Relaxation rate of a facilitated spin chain with a softened constraint

In equilibrium the sites of an infinite chain independently hold 0 or 1, with probabilities 1/4 and 3/4. Site i is redrawn at rate 1 if at least one of the sets {i + 1, i + 3} and {i + 2, i + 3} holds only 1's, and at rate 1/10 otherwise. Bound the generator's gap Δ.

All bounds are rounded outwards (lower ones down, upper ones up). The percentage width comes from the printed bounds, as does the percentage after “at least”, which is rounded down.

Minus the generator is H = Σhᵢ, where hᵢ = g(1 − average over site i), and the rate g depends on the context, which is written with a dot for that site. Comparison with independent sites gives Δ ≥ 1/10.

On 2 free sites (in parentheses) between fixed ones, the nonzero blocks of H are
(00,01,10,11)000 (and 2 more with this spectrum): [[6,−3,−3,0], [−1,4,0,−3], [−1,0,4,−3], [0,−1,−1,2]]/40, eigenvalues 0, 1/10 (×2), 1/5
(00,01,10,11)010: [[6,−3,−3,0], [−1,31,0,−30], [−1,0,4,−3], [0,−10,−1,11]]/40, characteristic polynomial x(10x − 1)(400x² − 480x + 71), eigenvalues 0, 1/10, (12 − √73)/20, (12 + √73)/20
(00,01,10,11)011: [[33,−30,−3,0], [−10,40,0,−30], [−1,0,31,−30], [0,−10,−10,20]]/40, characteristic polynomial x(x − 1)(40x² − 84x + 35), eigenvalues 0, (21 − √91)/20, 1, (21 + √91)/20
(00,01,10,11)101 (and 1 more with this spectrum): [[33,−30,−3,0], [−10,13,0,−3], [−1,0,31,−30], [0,−1,−10,11]]/40, eigenvalues 0, 1/10, 1, 11/10
(00,01,10,11)111: [[6,−3,−3,0], [−1,4,0,−3], [−1,0,4,−3], [0,−1,−1,2]]/4, eigenvalues 0, 1 (×2), 2

On 3 free sites, the slowest blocks of H are
(000,001,010,011,100,101,110,111)000 (and 1 more with this spectrum): [[9,−3,−3,0,−3,0,0,0], [−1,7,0,−3,0,−3,0,0], [−1,0,7,−3,0,0,−3,0], [0,−1,−1,5,0,0,0,−3], [−1,0,0,0,7,−3,−3,0], [0,−1,0,0,−1,5,0,−3], [0,0,−1,0,−1,0,5,−3], [0,0,0,−1,0,−1,−1,3]]/40, eigenvalues 0, 1/10 (×3), 1/5 (×3), 3/10
(000,001,010,011,100,101,110,111)010: [[9,−3,−3,0,−3,0,0,0], [−1,34,0,−30,0,−3,0,0], [−1,0,7,−3,0,0,−3,0], [0,−10,−1,14,0,0,0,−3], [−1,0,0,0,7,−3,−3,0], [0,−1,0,0,−1,32,0,−30], [0,0,−1,0,−1,0,5,−3], [0,0,0,−1,0,−10,−1,12]]/40, characteristic polynomial x(10x − 1)²(5x − 1)(400x² − 480x + 71)(400x² − 560x + 123), eigenvalues 0, 1/10 (×2), (12 − √73)/20, 1/5, (14 − √73)/20, …

A short certificate, checked exactly, is M = 0.2{h₁,h₂} + 0.2{h₂,h₃} + 0.6{h₃,h₄} + 0.4{h₁,h₃} + 0.6{h₂,h₄} + {h₁,h₄} + ΣᵢΣ_P aᵢ(P) g(P) Pᵢ ≥ 0, where h = Σg(P) P, with one projector P for each context:
context | g | a₁, a₂, a₃, a₄ | g − Σa
·000 | 1/10 | 0, −0.05, 0, 0.01 | 0.14
·001 | 1/10 | −0.1, 0.1, −0.05, 0.01 | 0.14
·010 | 1/10 | −0.07, 0.03, −0.01, 0.01 | 0.14
·011 | 1 | 0.4, 0.15, 0, 0.31 | 0.14
·100 | 1/10 | −0.1, 0, 0.05, 0.01 | 0.14
·101 | 1 | 0.4, 0, 0.18, 0.28 | 0.14
·110 | 1/10 | −0.1, 0, 0.02, 0.04 | 0.14
·111 | 1 | 0.5, 0, 0.02, 0.34 | 0.14
The anticommutators have total weight 1 at each distance up to 3, as in H², and farther terms commute and have products ≥ 0. So the translates of M add up to at most H² − 0.14H, and Δ ≥ 0.14.

Upper bounds. A test function Σₓe^(ikx)uₓ gives Δ ≤ f/S, its Dirichlet form over its variance, per site. Below, [w] is 1 where the string w occurs and 0 elsewhere. For u = [0] at k = 0, f sums probability × rate × |change|² over one direction of each move that contributes: (1→0)00 3/64 × 1/40 × 1; (1→0)010 9/256 × 1/40 × 1; (1→0)011 27/256 × 1/4 × 1; (1→0)100 9/256 × 1/40 × 1; (1→0)101 27/256 × 1/4 × 1; (1→0)110 27/256 × 1/40 × 1; (1→0)111 81/256 × 1/4 × 1. S is the Fourier sum of the covariances at all distances, and both come from unrounded values. The best few distinct bounds from each length of string, with k the best multiple of π/2 or π/3 for each u:
u | mean | covariance at distance 0, 1, … | k | S | f | Δ ≤
[0] | 1/4 | 3/16 | 0 | 3/16 | 1407/10240 | 469/640
[10] | 3/16 | 39/256, −9/256 | π | 57/256 | 0.174 | 0.782
[11] | 9/16 | 63/256, 27/256 | 0 | 117/256 | 0.3755 | 0.822
[000] | 1/64 | 63/4096, 15/4096, 3/4096 | 0 | 99/4096 | 693/32768 | 7/8
[101] | 9/64 | 495/4096, −81/4096, 27/4096 | π | 711/4096 | 0.145 | 0.836
[0110] | 9/256 | 0.0339, −81/65536, −81/65536, 243/65536 | 2π/3 | 0.04381 | 0.03484 | 0.796
[11101] | 81/1024 | 0.0728, −0.00626, −0.00626, −0.00626, … | π | 0.0895 | 0.0774 | 0.865
[000000] | 1/4096 | 0.000244, 0.0000610, 0.0000152, 3.76×10⁻⁶, … | 0 | 0.000406 | 0.000422 | 1.04
Optimizing u on 2, 3, 7, 9 sites (2, 4, 64, 256 parameters, 0.9 s) gives Δ ≤ 0.725, 0.673, 0.419, 0.415.

Lower bounds. Let εₘ be the least nonzero level of m consecutive terms with the worst fixed boundary. Terms more than 3 apart commute, so their products are ≥ 0, and ‖h‖ ≤ 1. Squaring the block and adding its translates, as Knabe did, then gives Δ ≥ (mεₘ − 3²)/(m − 3), which no length below makes positive. More flexibly, a semidefinite program makes Σᵢⱼhᵢhⱼ/(m − |i − j|) − γΣhᵢ/m + Y⊗1 − 1⊗Y ≥ 0 on the block, where Y acts on the excited states of m − 1 terms, within each class of strings that they connect. Over all translates Y cancels and only distant products are missing, so H² ≥ γH and Δ ≥ γ.
m | largest matrix | εₘ ≥ | that boundary | unknowns in Y | γ | seconds
4 | 16 | 1/10 | …000 | 224 | 0.208 | 0.1
5 | 32 | 1/10 | …000 | 960 | 0.214 | 0.7
6 | 64 | 1/10 | …000 | 3968 | 0.216 | 14
7 | 128 | 0.099999 | …000 | – | not run | 0.1
8 | 256 | 0.099999 | …000 | – | not run | 0.4

What mattered at m = 5. Each version of that inequality is limited by a worst block state (uncertified), whose products at distance 0, 1, … add up to about the best γ, in units of its energy. With Y = 0 it has ≈0, 66, 2, 5, 27% of its energy on successive terms, whereas Y forces equal shares.
version | % of its energy in the leading contexts | products by distance | γ
Y = 0 | ·011: 51, ·111: 20, ·101: 12, ·010: 5, the rest: 12 | 0.8497, 0.0333, −0.1388, −0.6897, ≈0 | 0.0544
no products beyond distance 3 | ·110: 43, ·100: 15, ·010: 15, ·111: 9, the rest: 18 | 0.281, −0.010, −0.010, −0.051 | 0.210
full | ·110: 49, ·100: 17, ·010: 16, ·111: 6, the rest: 12 | 0.208, −0.004, −0.006, 0.014, 0.001 | 0.214

So 0.216 ≤ Δ ≤ 0.415, a width of 48% of the upper bound. The level ε₈ ≤ 0.100001, with ≈0, ≈0, ≈0, ≈0, ≈0, 31, 31, 38% of its energy on successive terms (averaged over its degenerate states), lies at least 53% below Δ: the ends put it inside the bulk gap.